Superlattice of three kinds of layer, with ε₁, ε₂, ε₃, ε₄, ε₅, ε₆, ε₇ and ε₈

An infinite stack has layers of kinds A, B and C. A bracket is 1 if the layers that end at i match it, forwards or backwards, and 0 otherwise, where a dot matches any layer. The energy is the sum over i of w = ε₁[C] + ε₂[AB] + ε₃[AC] + ε₄[BC] + ε₅[A.A] + ε₆[A.B] + ε₇[A.C] + ε₈[ABC]. Bound the least energy per layer, E₀, over all sequences, for (ε₁, ε₂, ε₃, ε₄, ε₅, ε₆, ε₇, ε₈) = (2, −1, 1, 1, 2, 2, −1, −2), (1, −2, 3, −1, −2, −2, −1, 2) and (2, 1, 1, 1, 1, −2, 1, −1).

A sequence is a walk v → v′ on 9 states, the last two symbols, and w(x) is the cost of appending x. For any function u, u(v′) − u(v) telescopes, so E₀ ≥ min [w + u(v′) − u(v)] over all steps. Any cycle's mean cost is an upper bound, and the best u reaches the minimum mean cycle.

For (2, −1, 1, 1, 2, 2, −1, −2), no step is cheaper than appending A to CB, so E₀ ≥ −1 − 1 − 2 = −4. Howard's policy iteration chooses one step p from each state, at first the cheapest. It keeps the best cycle, reroutes the states that miss it, and solves u(v) = w − (cycle mean) + u(v′) along p. The next round takes the steps of least w + u(v′). The table gives each round's p, after rerouting, and its u.

v | w(A) | w(B) | w(C) | p₁ | u₁ | p₂ | u₂
AA | 2 | 1 | 2 | B | 2 | B | 2
AB | 1 | 2 | 0 | C | 0 | C | 0
AC | 3 | 3 | 1 | C | 5 | B | 1
BA | 2 | −1 | 3 | B | 0 | B | 0
BB | 1 | 0 | 3 | A | 2 | A | 2
BC | 3 | 1 | 2 | B | −1 | B | −1
CA | −1 | −1 | 3 | A | 2 | B | 0
CB | −4 | 0 | 3 | A | −3 | A | −3
CC | 0 | 1 | 2 | A | 3 | B | −1

Gaps are relative to the full range of the energy per layer, from the minimum to the maximum mean cycle, 4.
Round 1: repeating (CBAB) gives E₀ ≤ −1. A worst step, AC → CB, gives E₀ ≥ 3 − 3 − 5 = −5, a gap of 100%.
Round 2: repeating (CBAB) gives E₀ ≤ −1. Take u = u₂. Then no excess Δ = w + u(v′) − u(v) + 1 is negative:

v | u | Δ(A) | Δ(B) | Δ(C)
AA | 2 | 3 | 0 | 2
AB | 0 | 2 | 5 | 0
AC | 1 | 3 | 0 | 0
BA | 0 | 5 | 0 | 5
BB | 2 | 0 | 1 | 1
BC | −1 | 5 | 0 | 3
CA | 0 | 2 | 0 | 5
CB | −3 | 0 | 6 | 6
CC | −1 | 2 | 0 | 3

Δ vanishes along CB → BA → AB → BC → CB, which repeats (ABCB), so E₀ = (ε₁ + 2ε₂ + 2ε₄ + 2ε₇ + 2ε₈)/4 = −1. No other cycle ties. A cheapest fault, …(ABCB) ABABCB (ABCB)…, pays 2 on AB → BA. Now vary ε₇ alone. As E₀ is concave, certificates at the crossings and limits (not shown) prove the whole table.

a ground state | E₀ | range
(AACC) | (3 + 2ε₇)/2 | ε₇ ≤ −4
(ABCB) | (ε₇ − 1)/2 | −4 ≤ ε₇ ≤ 1
(B) | 0 | ε₇ ≥ 1

For (1, −2, 3, −1, −2, −2, −1, 2), no step is cheaper than appending B to AA, so E₀ ≥ −2 − 2 = −4.

v | w(A) | w(B) | w(C) | p₁ | u₁
AA | −2 | −4 | 3 | B | 0
AB | −4 | −2 | 1 | A | 2/3
AC | 1 | −3 | 0 | B | 4
BA | −2 | −2 | 4 | A | 4/3
BB | −4 | 0 | 0 | A | 2/3
BC | 1 | −1 | 1 | B | 6
CA | −1 | −2 | 4 | B | 2
CB | −1 | 0 | 0 | A | 11/3
CC | 2 | −1 | 1 | B | 6

Round 1: repeating (BAA) gives E₀ ≤ −10/3. Take u = u₁. Then no excess Δ = w + u(v′) − u(v) + 10/3 is negative:

v | u | Δ(A) | Δ(B) | Δ(C)
AA | 0 | 4/3 | 0 | 31/3
AB | 2/3 | 0 | 4/3 | 29/3
AC | 4 | 7/3 | 0 | 16/3
BA | 4/3 | 0 | 2/3 | 10
BB | 2/3 | 0 | 10/3 | 26/3
BC | 6 | 1/3 | 0 | 13/3
CA | 2 | 1/3 | 0 | 28/3
CB | 11/3 | 0 | 1/3 | 17/3
CC | 6 | 4/3 | 0 | 13/3

Δ vanishes along AB → BA → AA → AB, which repeats (AAB), so E₀ = (2ε₂ + ε₅ + 2ε₆)/3 = −10/3. No other cycle ties. A cheapest fault, …(AAB) AB (AAB)…, pays 2/3 on BA → AB. Now vary ε₂ alone.

a ground state | E₀ | range
(AB) | ε₂ − 1 | ε₂ ≤ −3
(AAB) | (2ε₂ − 6)/3 | −3 ≤ ε₂ ≤ 0
(A) | −2 | ε₂ ≥ 0

For (2, 1, 1, 1, 1, −2, 1, −1), no step is cheaper than appending B to AB, so E₀ ≥ −2.

v | w(A) | w(B) | w(C) | p₁ | u₁ | p₂ | u₂
AA | 1 | −1 | 4 | B | 0 | B | 0
AB | 2 | −2 | 3 | B | −1/2 | B | −1/2
AC | 2 | −1 | 3 | B | 2 | B | 2
BA | −2 | 1 | 3 | A | −1/2 | A | −1/2
BB | −1 | 0 | 3 | A | 0 | A | 0
BC | −1 | 1 | 2 | A | 3 | A | 5/2
CA | 1 | 1 | 3 | A | 5/2 | B | 2
CB | 1 | 0 | 3 | B | 3/2 | B | 3/2
CC | 2 | 1 | 2 | B | 4 | B | 4

Gaps are relative to the full range, 25/6.
Round 1: repeating (BBAA) gives E₀ ≤ −3/2. The worst step, CA → AB, gives E₀ ≥ 1 − 1/2 − 5/2 = −2, a gap of 12%.
Round 2: repeating (BBAA) gives E₀ ≤ −3/2. Take u = u₂. Then no excess Δ = w + u(v′) − u(v) + 3/2 is negative:

v | u | Δ(A) | Δ(B) | Δ(C)
AA | 0 | 5/2 | 0 | 15/2
AB | −1/2 | 7/2 | 0 | 15/2
AC | 2 | 7/2 | 0 | 13/2
BA | −1/2 | 0 | 5/2 | 7
BB | 0 | 0 | 3/2 | 7
BC | 5/2 | 0 | 3/2 | 5
CA | 2 | 1/2 | 0 | 9/2
CB | 3/2 | 1/2 | 0 | 11/2
CC | 4 | 3/2 | 0 | 7/2

Δ vanishes along BB → BA → AA → AB → BB, which repeats (AABB), so E₀ = (ε₂ + 2ε₆)/2 = −3/2. No other cycle ties. A cheapest fault, …(AABB) B (AABB)…, pays 3/2 on BB → BB. Now vary ε₂ alone.

a ground state | E₀ | range
(AB) | (1 + 2ε₂)/2 | ε₂ ≤ −11/2
(ABB) | (2ε₂ − 4)/3 | −11/2 ≤ ε₂ ≤ −4
(AABB) | (ε₂ − 4)/2 | −4 ≤ ε₂ ≤ 4
(B) | 0 | ε₂ ≥ 4